Is there a gap in a qutrit chain with the moves 02 ↔ 11 and 12 ↔ 21?

Each site of an infinite chain has the states |0⟩, |1⟩, |2⟩, and H = Σhᵢ, where hᵢ acts on 2 consecutive sites as P₁ + P₂ + (1/2)P₃, with orthogonal projectors on
P₁: |02⟩ + 2|11⟩
P₂: |12⟩ + 3|21⟩
P₃: the span of |01⟩, |22⟩
Bound Δ, the infimum of the positive spectrum over all finite defects and domain walls between zero-energy states.

All bounds are rounded outwards (lower ones down, upper ones up). The percentage width comes from the printed bounds.

The moves conserve the count N(1) + 2N(2). Up to period 3, the repeating pattern on which no term acts is 0.

Upper bounds. H maps a finite defect in such patterns only to other shapes and positions of it, and any positive level among these is at least Δ. A search of hundreds of defects for low levels gave these examples:
- …000 201 000… and …000 1101 000… form a closed class, which stays in place. On it 10H = [[7,4], [4,18]]. Here the lowest level is (25 − √185)/20 ≤ 0.5700.
- …000 1 000… cannot move. On it H = 1/2.
- …000 2 000… and …000 11 000… form a closed class, which stays in place. On it 10H = [[2,4], [4,13]]. Here the lowest level is (15 − √185)/20 ≤ 0.0699265.

On 3 sites, h₁+h₂ splits the strings on which it acts into connected classes:
001 (and 4 more with this spectrum): 1/2
002 011: [[2,4], [4,13]]/10, characteristic polynomial 10x² − 15x + 1, eigenvalues (15 − √185)/20, (15 + √185)/20
012 021 102 111: [[6,3,0,0], [3,11,0,4], [0,0,2,4], [0,4,4,16]]/10, characteristic polynomial 500x⁴ − 1750x³ + 1815x² − 585x + 36, eigenvalues 0.0798, 0.442, 1.07, 1.91
020 110 (and 1 more with this spectrum): [[1,2], [2,4]]/5, eigenvalues 0, 1
022 112 121 202 211: [[7,4,0,0,0], [4,9,3,0,0], [0,3,10,0,3], [0,0,0,2,4], [0,0,3,4,17]]/10, characteristic polynomial 5000x⁵ − 22500x⁴ + 35050x³ − 22375x² + 5293x − 324, eigenvalues 0.0924, 0.328, 0.842, 1.33, …
122 212 221: [[6,3,0], [3,10,3], [0,3,14]]/10, characteristic polynomial (x − 1)(50x² − 100x + 33), eigenvalues (10 − √34)/10, 1, (10 + √34)/10
222: 1

Lower bounds. Let εₘ be the least nonzero level of m consecutive terms with open ends. Terms more than 1 apart commute, so their products are ≥ 0, and ‖h‖ ≤ 1. Squaring the block and adding its translates, as Knabe did, then gives Δ ≥ (mεₘ − 1)/(m − 1), which no length below makes positive. More flexibly, a semidefinite program makes Σᵢⱼhᵢhⱼ/(m − |i − j|) − γΣhᵢ/m + Y⊗1 − 1⊗Y ≥ 0 on the block, where Y acts on the excited states of m − 1 terms, within each class of strings that they connect. Over all translates Y cancels and only distant products are missing, so H² ≥ γH and Δ ≥ γ.
m | largest matrix | εₘ ≥ | in the class of | unknowns in Y | γ | seconds
2 | 5 | 0.0699 | 002 | 4 | fails (≈ −0.82) | 0.02
3 | 12 | 0.0699 | 0002 | 42 | 0.0699264 | 0.09
4 | 30 | 0.0699 | 00002 | – | not run | 0.03
5 | 76 | 0.0699 | 000002 | – | not run | 0.08
6 | 196 | 0.0699 | 0000002 | – | not run | 0.2

What mattered at m = 3. Each version of that inequality is limited by a worst block state (uncertified), whose products at distance 0, 1, … add up to about the best γ, in units of its energy. With Y = 0 it has 50, 50, ≈0% of its energy on successive terms, whereas Y forces equal shares.
version | % of its energy in the leading parts of h | products by distance | γ
Y = 0 | P₁: 85, P₂: 13, P₃: 2 | 0.991, −1.364, ≈0 | none
no products beyond distance 1 | P₂: 57, P₁: 38, P₃: 5 | 0.9772, −0.9604 | 0.0167
full | P₃: 68, P₁: 32 | 0.6581, −0.5882, ≈0 | 0.0699264

So 0.0699264 ≤ Δ ≤ 0.0699265, a width of under 0.001% of the upper bound.